Lower bounds from spin-reflection positivity for o-xylylene in the Pariser–Parr–Pople model

The molecule is C₈H₈, with the SMILES C=C1C=CC=CC1=C. Its eight carbons, numbered in that order, have one π orbital each, and the eight bonds are 1–2–…–8 and 2–7. The Hamiltonian is H = −Σ tᵢⱼhᵢⱼ + U Σ nᵢ↑nᵢ↓ + Σ Vᵢⱼ(nᵢ − 1)(nⱼ − 1), where hᵢⱼ = Σσ (c†ᵢσ cⱼσ + h.c.) hops along a bond. The hopping tᵢⱼ is 2.2 eV on 2–3, 2–7, 4–5 and 6–7, and 2.6 eV on the other bonds, with U = 11.26 eV. The geometry is idealized as flat, with bonds of 1.4 Å, regular rings and radial bonds from the rings. The last sum has each pair of atoms once. At r Å apart, Vᵢⱼ is Ohno's form U/√(1 + (Ur/14.4)²) rounded to 0.01 eV, which at the shortest distances gives 7.59 eV at 1.40 Å, 5.25 eV at 2.425 Å and 4.68 eV at 2.80 Å.

E(M) is the lowest energy of this finite lattice model with eight π electrons and Sᶻ = M, that is, with total spin at least M. We certify these energies and the spin gap.

Bounds are rounded outwards (lower ones down, upper ones up), unless marked ≈. Differences and percentages come from the printed numbers.

Atoms 1, 3, 5 and 7 form one sublattice, against four in the other, and we start from half the difference, M = 0. Exchange particles and holes for the down spins, with a sign on one sublattice. A state becomes a 70×70 matrix W, indexed by the occupations a of four up electrons and b of four down holes. H acts as L(W) = TW + WT + D∘W, where T is the spinless hopping, ∘ multiplies entries, and D(a, b) = ½Σᵢⱼ Vᵢⱼ(aᵢ − bᵢ)(aⱼ − bⱼ) with Vᵢᵢ = 11.26 eV. Moving one electron from atom 1 to 2 costs D = 11.26 − 7.59 = 3.67 eV. The matrix V has no eigenvalue below 1.73 eV, so the cross term −a·Vb is minus a Gram matrix.

Replacing a Hermitian W by |W| can't raise that term and changes no other, so some lowest state has W₀ ⪰ 0 (Lieb). If W ≻ 0 and L(W) ⪰ eW, then E(0) tr(W₀W) = tr(W₀L(W)) ≥ e tr(W₀W). This matrix form of Barta's bound needs only 70×70 factorizations for 4,900 amplitudes. The Hückel levels are ±5.1744, ±3.1443, ±2.9744 and ±0.9443 eV. W = 1 has L(W) = 2T, so the lowest four give e ≈ 2×(−12.2374) = −24.4748 eV. The best determinant found gives −16.38000 eV and a converged Lanczos vector −17.64535 eV. Errors below are measured from the latter, as shares of the correlation energy between the two, 1.26535 eV.

The matrix exp(−βT) is a projected spin-density-wave state, and multiplying its entries by exp(−gD), a Jastrow factor, keeps it positive (β and g are in 1/eV). With tr W² = 1 and δ = 10⁻⁷ added to the diagonal, the largest e and the Rayleigh quotient bracket E(0) (a dash is below −100):

β | g = 0 | g = 0.02 | g = 0.05 | g = 0.07 | g = 0.1
0.3 | [−24.2, −16.0] | [−19.4, −15.9] | [−18.9, −15.4] | [−19.1, −15.0] | [−19.5, −14.3]
0.5 | [–, −16.92] | [−56, −17.13] | [−20.1, −17.20] | [−18.24, −17.11] | [−18.8, −16.79]
0.7 | [–, −16.78] | [−98, −17.15] | [−32, −17.46] | [−19.7, −17.51] | [−18.9, −17.39]
1.5 | [–, −16.3] | [–, −16.83] | [−57, −17.32] | [−42, −17.49] | [−34, −17.53]
3 | [–, −16.2] | [–, −16.73] | [−82, −17.24] | [−59, −17.42] | [−51, −17.49]
10 | [–, −16.2] | [–, −16.72] | [–, −17.23] | [–, −17.42] | [–, −17.49]

The best lower bound here, at β = 0.5 and g = 0.07, errs by 47%, and the best upper bound, at β = 1.5 and g = 0.1, by 9.1%. The latter state's own lower bound is worse than that of W = 1. Lanczos vectors grown from W = 1 needn't be positive, so δ is tuned for their lower bounds.

steps | least eigenvalue of W | δ | E(0) ≥ | error | E(0) ≤ | error
4 | −0.04 | 0.1 | −19.52 | 148% | −15.351 | 181%
8 | −0.005 | 0.1 | −18.45 | 64% | −17.581 | 5.1%
12 | −0.001 | 0.01 | −17.99 | 27% | −17.6432 | 0.17%
16 | 5×10⁻⁵ | 0.001 | −17.687 | 3.3% | −17.64533 | 0.0016%

After 52 Lanczos steps, W's eigenvalues begin 0.935, 0.241, 0.150, 0.136 and 0.126. With δ = 10⁻⁷ it proves −17.64536 ≤ E(0) ≤ −17.64535 eV, in 0.04 s. Other sectors go the same way.

M | size of W | free electrons | E(M) ≥ | E(M) ≤ | E(M) − E(M − 1)
0 | 70 | −24.4748 | −17.6454 | −17.6453 | –
1 | 56 | −22.5862 | −16.1039 | −16.1038 | [1.5414, 1.5416]
2 | 28 | −16.6374 | −11.8353 | −11.8352 | [4.2685, 4.2687]
3 | 8 | −10.3488 | −6.9265 | −6.9264 | [4.9087, 4.9089]
4 | 1 | 0.0000 | 0.0000 | 0.0000 | [6.9264, 6.9265]

So the ground state is a singlet, and the lowest state of higher spin is 1.5414 to 1.5416 eV above it, against 1.8886 eV for free electrons.